The second ⁴S level of Fe²³⁺, by projecting the repulsion

Fe²³⁺ has three electrons around a clamped point nucleus of charge Z = 26. In the continuum, H = Σᵢ(pᵢ²/2 − 26/rᵢ) + Σᵢ<ⱼ 1/rᵢⱼ hartree. The sector ⁴S has spin 3/2, L = 0 and even parity, with multiplets at E₁ ≤ E₂ ≤ …. Enclose E₂.

Bounds and ranges are rounded outwards (lower ends down, upper ends up), with the blocks' levels rounded down. The shares kept and each step's gap come from the printed numbers.

Without repulsion the orbitals lie at −338/n², and ⁴S begins with 1s2s3s and 1s2p3p at −460.056; 1s2s4s and 1s2p4p at −443.625. So E₂ ≥ −460.056. As Z → ∞ the second level becomes 93.8% 1s2p3p and 6.2% 1s2s3s. The hydrogenic Slater integrals of 1s2p3p, in units of Z, are F⁰ = 59/243, G¹ = 112/2187 for 1s2p; F⁰ = 1783/16384, G¹ = 891/65536 for 1s3p; F⁰ = 36697/390625, F² = 2022/78125, G⁰ = 96768/9765625, G² = 110592/9765625 for 2p3p.

For a projector P on pair functions, Cauchy–Schwarz gives 1/r₁₂ ≥ P(P r₁₂ P)⁻¹P (Bazley). With a single function this replaces ⟨1/r₁₂⟩ by 1/⟨r₁₂⟩. At Z = 26 the three pairs of 1s2p3p ⁴S are:
pair | number | ⟨1/r₁₂⟩ | ⟨r₁₂⟩ | share kept
1s2p ³P° | 1 | F⁰ − G¹/3 = 5.869 | 0.2070 | 82%
1s3p ³P° | 1 | F⁰ − G¹/3 = 2.712 | 0.4860 | 76%
2p3p ³S | 1 | F⁰ + 2F²/5 − G⁰ − 2G²/5 = 2.336 | 0.5180 | 83%
Summed over pairs, that keeps 8.82 of a repulsion of 10.9. With 1s2s3s mixed in, the first-order repulsion is 0.42424Z = 11.0.

Let P cover all pairs from 1s–3s, 2p–3p, so that an electron outside this set feels no repulsion. Lower all omitted orbitals of each l to the first of them, written for instance ≥4s (Fox). This comparison Hamiltonian splits into blocks. The inner block, with all three in the set, has four states, starting at −452.047 and −450.740. The others have infinitely degenerate levels. Here are the lowest few, one for each symmetry of the core, which is named by its largest component:
1s2s ³S + ≥4s: −418.190 − 338/16 ≥ −439.315
1s2p ³P° + ≥4p: −417.433 − 338/16 ≥ −438.558
1s + ≥3d, ≥3d: −338.000 − 338/9 − 338/9 ≥ −413.112
No such block undercuts −450.740, so E₂ ≥ −450.740.

Next we add hydrogenic shells or compact orbitals r^(l+j) exp(−20.8r), j = 0, 1, …, whose one-electron levels are also replaced by lower bounds. Compact (1,1) means one s and one p in all. At each step E₂ lies above the lesser of the two block columns, and below full CI in the same orbitals, all verified in interval arithmetic. Gaps are relative to 10.798, the best CI energy's rise above −460.056, and times leave out the integrals and the other moves.
step | added | states | inner block's second level | lowest other block | CI | gap | seconds | other moves tried, and their gaps
1 | 1s–3s, 2p–3p | 4 | −450.740 | ³S + ≥4s at −439.315 | −449.027 | 16% | 0.08 | –
2 | compact (1,1) | 16 | −449.861 | ³S + ≥4s at −438.890 | −449.086 | 7.2% | 0.03 | 4s, 4p: 12%
3 | compact (2,2,1) | 46 | −449.572 | ³S + ≥4s at −438.822 | −449.160 | 3.8% | 0.04 | 4s, 4p: 5.1%
4 | compact (3,3,2,1) | 116 | −449.426 | ³S + ≥4s at −438.806 | −449.207 | 2.0% | 0.06 | 4s, 4p: 2.7%; 3d: 3.0%
5 | compact (5,4,3,2) | 293 | −449.334 | ³S + ≥4s at −438.799 | −449.237 | 0.90% | 0.3 | 4s, 4p: 1.5%; 3d: 1.5%
6 | compact (7,6,5,4,3) | 1090 | −449.281 | ³S + ≥4s at −438.793 | −449.255 | 0.24% | 0.3 | 4s, 4p: 0.69%; 3d: 0.69%
7 | 4s, 4p | 1342 | −449.280 | ³S + ≥5s at −431.188 | −449.257 | 0.21% | 0.3 | 3d: 0.22%
8 | 3d | 1503 | −449.278 | ³S + ≥5s at −431.187 | −449.258 | 0.19% | 0.4 | 5s, 5p: 0.20%
9 | 5s, 5p | 1816 | −449.278 | ³S + ≥6s at −427.056 | −449.258 | 0.19% | 0.5 | 4d: 0.19%
Thus −449.278 ≤ E₂ ≤ −449.258, from step 9.

These diagnostics are uncertified, and use unrounded values. The last CI state's repulsion of 10.6 comes mainly from the pair symmetries below. The fourth column is the share that the projection misses in each step's own CI state. The last is how far the second inner level, whichever state that then is, falls if this symmetry's repulsion is dropped.
symmetry | pairs | repulsion | missed at steps 1–9 | fall
³P° | 1.88 | 7.76 | 16%, 3.4%, 1.4%, 0.66%, 0.39%, 0.18%, 0.18%, 0.17%, 0.17% | 1.60
³S | 1.12 | 2.80 | 15%, 8.4%, 5.8%, 3.5%, 1.4%, 0.25%, 0.25%, 0.19%, 0.19% | 2.33
In all 0.018 is missed, 71% of it in ³P° pairs, against a last gap of 0.020. Traces aside, the CI state (in brackets, the inner block's) has 1.123 (1.123) s and 1.877 (1.877) p electrons, and in unscreened orbitals it includes 92.9% (92.9%) 1s2p3p, 6.1% (6.1%) 1s2s3s and 0.67% (0.67%) 1s2p4p.

The ⁴S continuum starts at the lowest ³S level of Fe²⁴⁺, which a separate calculation puts in [−417.662, −417.661]. So E₂ is bound by 31.596 to 31.617 hartree (859.77 to 860.35 eV). Step 9's other eigenvalues put E₁ in [−451.003, −450.994]. With the inner block's next level in place of its second, the lower bound on E₃ first clears −449.258 at step 1, with −439.315, and reaches −436.188 at step 9, which proves E₃ − E₂ ≥ 13.070.

Beyond first order, Δ = E₂ + (49/72)Z² − 0.42424Z lies in [−0.253, −0.232]. Projection and CI at other charges give:
Si¹¹⁺, Z = 14 (1s–5s, 2p–5p, 3d + 25 compact): E₂ in [−127.6931, −127.6840], Δ in [−0.2436, −0.2344]
Ar¹⁵⁺, Z = 18 (1s–5s, 2p–5p, 3d + 25 compact): E₂ in [−213.110, −213.097], Δ in [−0.247, −0.233]